An electron in a hard sphere with an electric field and a magnetic field

In atomic units and without spin, H = ½(p + A)² + 30z, with A = 5(−y, x, 0), in the continuum ball r < 1, with ψ = 0 at its wall. Enclose E, the lowest level with L_z = −1. Levels are counted within that sector.

Bounds are rounded outwards (lower ones and floors down, upper ones up). Gaps come from the printed numbers.

Split off U = 30z + 12.5(x² + y²), which is at least −30 in the ball. The rest, including 5L_z, separates, and local energies bound its first levels:
level | orbital | at least | with U = −30
1 | 2p | 5.09 | −24.91
2 | 3d | 11.60 | −18.40
3 | 4f | 19.41 | −10.59
4 | 3p | 24.83 | −5.17
5 | 5g | 28.47 | −1.53
6 | 4d | 36.35 | 6.35
7 | 6h | 38.76 | 8.76
8 | 5f | 49.25 | 19.25

Try f = r(1 − r)Y(1, −1), where Y(ℓ, m) are normalized spherical harmonics with Condon–Shortley signs.
  zY(1, −1) = r[(√5/5)Y(2, −1)], and ⟨r⟩ = 5/8.
  (x² + y²)Y(1, −1) = r²[(4/5)Y(1, −1) − (2√14/35)Y(3, −1)], and ⟨r²⟩ = 5/12.
With ⟨½p²⟩ = 21/2, E ≤ 10.5 − 5 + 25/6 ≤ 9.67, and the variance is 122.6. Temple's bound E ≥ ⟨H⟩ − variance/(ρ − ⟨H⟩) needs a floor ρ under level 2 but above ⟨H⟩, and −18.40 is too low.

To raise it, replace U by sU − 30(1 − s), so that every level rises with s. A floor ρ for one level then stays valid at larger s. There, each negative root of (H − ρ)v = μ(H − ρ)²v in a basis gives a floor ρ + 1/μ for one of the levels below (Lehmann). With 105 polynomials, and each s chosen beforehand from their Ritz values:
s | floor used | new floors, from level 1 | seconds, given the matrices
0.3 | 19.25 for level 8 | −15.74, −8.66, −0.68, 4.56, 8.48, 16.06, 18.84 | 0.005
0.35 | 18.84 for level 7 | −14.39, −7.08, 0.96, 6.12, 10.15, 17.67 | 0.004
0.55 | 17.67 for level 6 | −9.40, −0.95, 7.45, 12.18, 16.79 | 0.004
0.65 | 16.79 for level 5 | −7.11, 1.99, 10.63, 15.11 | 0.004
0.75 | 15.11 for level 4 | −4.94, 4.84, 13.77 | 0.004
1 | 13.77 for level 3 | 0.09, 11.58 | 0.003
With ρ = 11.58 as the floor for level 2, the single function f gives E ≥ 9.667 − 122.6/1.913 ≥ −55. Three orthogonal functions, each normalized, do better:
function | row of H | row of H² | coefficient
r(1 − r)Y(1, −1) | 9.67, 8.66, −1.23 | 216.06, 236.19, 38.32 | 5
r²(1 − r)Y(2, −1) | 8.66, 16.64, 10.23 | 236.19, 626.08, 439.36 | −3
r³(1 − r)Y(3, −1) | −1.23, 10.23, 26.35 | 38.32, 439.36, 1347.25 | 1
That mixture has ⟨H⟩ ≈ 84.38/35 ≈ 2.41, ⟨H²⟩ ≈ 3044.81/35 ≈ 86.99 and variance 81.2, so −6.5 ≤ E ≤ 2.5.

Lehmann's lower bound is Temple's for the best mixture. Here it and Ritz's upper bound use polynomials in r, x, y and z that vanish at the wall, and Δ ≈ 11.5 is the distance to level 2.
degree | functions | Lehmann from 11.58 | Ritz | gap/Δ | seconds, given the matrices
2 | 1 | −55 | 10 | 5.7 | 0.003
3 | 3 | −3.8 | 3.8 | 0.66 | 0.003
4 | 6 | −0.5 | 1.3 | 0.16 | 0.003
5 | 10 | 0.02 | 0.40 | 0.033 | 0.003
6 | 15 | 0.084 | 0.150 | 0.0057 | 0.003
8 | 28 | 0.0941 | 0.0955 | 1.2e-4 | 0.003
10 | 45 | 0.094585 | 0.094658 | 6.3e-6 | 0.004
12 | 66 | 0.09465219 | 0.09465269 | 4.3e-8 | 0.005
The first floor, −18.40, is below E itself.

The best function has ⟨z⟩ ≈ −0.449 (f has 0) and ⟨x² + y²⟩ ≈ 0.210 (f has 0.333), and its largest weights are 0.4063 on Y(1, −1), 0.4048 on Y(2, −1), 0.1523 on Y(3, −1), 0.0319 on Y(4, −1) and 0.0043 on Y(5, −1) (uncertified).

Scaling the applied fields:
factor | steps in s | level 2's floor before | after | lower | upper
0.1 | 1 | 13.10 | 16.11 | 9.5300 | 9.5301
0.3 | 2 | 6.10 | 15.18 | 8.0272 | 8.0273
0.7 | 4 | −7.90 | 13.26 | 3.8680 | 3.8681
1 | 6 | −18.40 | 11.58 | 0.0946 | 0.0947
1.3 | 8 | −28.90 | 9.66 | −4.0294 | −4.0292